Rydberg blockade on a king's graph with vacancies (18 atoms), at detuning Δ = 0

18 atoms sit on a square grid of spacing 1 (dots are empty):
  1  2  .  3  .  .
  4  5  6  7  8  9
 10 11 12 13  . 14
 15 16  . 17 18  .
A radius of 1.6 blockades 41 pairs. No such pair may be doubly excited. In units of half the Rabi frequency, H = −Σ σˣᵢ − Δk on the allowed configurations, where k counts excited atoms and Δ = 0. Bound the lowest energy E₀.

Bounds, including those on Hψ/ψ, ⟨k⟩ and the cliques' levels, are rounded outwards (lower ones down, upper ones up). Widths come from the printed bounds.

Keeping the blockade only inside the cliques {1,2,4,5}, {3}, {6,7,12,13}, {8,9,14}, {10,11,15,16}, {17,18} enlarges the space, which can only lower the energy. Each clique is then a superatom whose drive grows as √size, with lowest level −√4 = −2, −√3 > −1.733, −√2 > −1.415 and −√1 = −1, so E₀ ≥ −3×2 − 1.733 − 1.415 − 1 = −10.148.

Off-diagonal elements are ≤ 0, so E₀ ≥ min Hψ/ψ for any ψ > 0 (Barta). The N(k) configurations with k excitations leave at most F(k) atoms free to be excited. Take ψ = 0.58ᵏ. Then Hψ/ψ (last column) is lowest for an excited set that leaves the most free:
k | N | such a set | its free atoms | F | −k/0.58 − 0.58F ≥
0 | 1 | {} | {1…18} | 18 | −10.44
1 | 18 | {9} | {1…7,10,11,12,13,15,16,17,18} | 15 | −10.43
2 | 112 | {3,9} | {1,2,4,5,10,11,12,13,15,16,17,18} | 12 | −10.41
3 | 302 | {3,9,18} | {1,2,4,5,10,11,12,15,16} | 9 | −10.4
4 | 357 | {1,3,9,18} | {10,11,12,15,16} | 5 | −9.8
5 | 151 | {3,9,12,15,18} | {1,2,4} | 3 | −10.37
6 | 5 | {1,3,9,10,12,18} | {} | 0 | −10.35
So this ψ gives E₀ ≥ −10.44. From above, ψ = 0.5ᵏ weights the rows by N×0.25ᵏ ≈ 1, 4.50, 7, 4.72, 1.39, 0.147, 0.00122. The unrounded weights give ⟨k⟩ ≥ 2.0775, so E₀ ≤ −(2/0.5)⟨k⟩ ≤ −8.31.

Now let ψ be any function of k. Barta gives E₀ ≥ −10.27 if every ratio r(k) = ψ(k+1)/ψ(k) has F(k)r(k) ≤ 10.27 − k/r(k−1). Rounding each down:
  r(0) = 10.27/18 → 0.57
  r(1) = (10.27 − 1/0.57)/15 → 0.567
  r(2) = (10.27 − 2/0.567)/12 → 0.561
  r(3) = (10.27 − 3/0.561)/9 → 0.546
  r(4) = (10.27 − 4/0.546)/5 → 0.588
  r(5) = (10.27 − 5/0.588)/3 → 0.588
and finally 10.27 − 6/0.588 ≈ 0.066 ≥ 0. This is a tridiagonal eigenproblem with squared off-diagonals (k+1)F(k) = 18, 30, 36, 36, 25, 18. Rayleigh's upper bound replaces F(k) by its mean (k+1)N(k+1)/N(k), giving 18, 2²×112/18 ≈ 24.9, 3²×302/112 ≈ 24.3, 4²×357/302 ≈ 18.9, 5²×151/357 ≈ 10.6, 6²×5/151 ≈ 1.19.

Barta's and Rayleigh's bounds, each optimized separately, with parameters counted after symmetry and widths relative to the 8.5275 that driving provably gains:
  ψ(k), from the two tridiagonal eigenvalues (6 parameters): [−10.2615, −8.3317], 23%
  a factor per excited atom (18 parameters, 0.1 s): [−9.7249, −8.4976], 14%
  × a function of k (23 parameters): [−9.2942, −8.5026], 9.3%
  × a factor per free atom (38 parameters, 0.4 s): [−8.6709, −8.5261], 1.7%
  × pair factors at distance 2 in the blockade graph (80 parameters, 1 s): [−8.6156, −8.5265], 1.0%
  eigenvector (all 946 configurations): [−8.5276, −8.5275]

Eigenvectors also give E₀ ≥ −7.9748 at Δ = −0.25 and −9.1317 at 0.25. By concavity in Δ, the ground state's ⟨k⟩ lies between 4(8.5275 − 7.9748) = 2.2108 and 4(9.1317 − 8.5275) = 2.4168.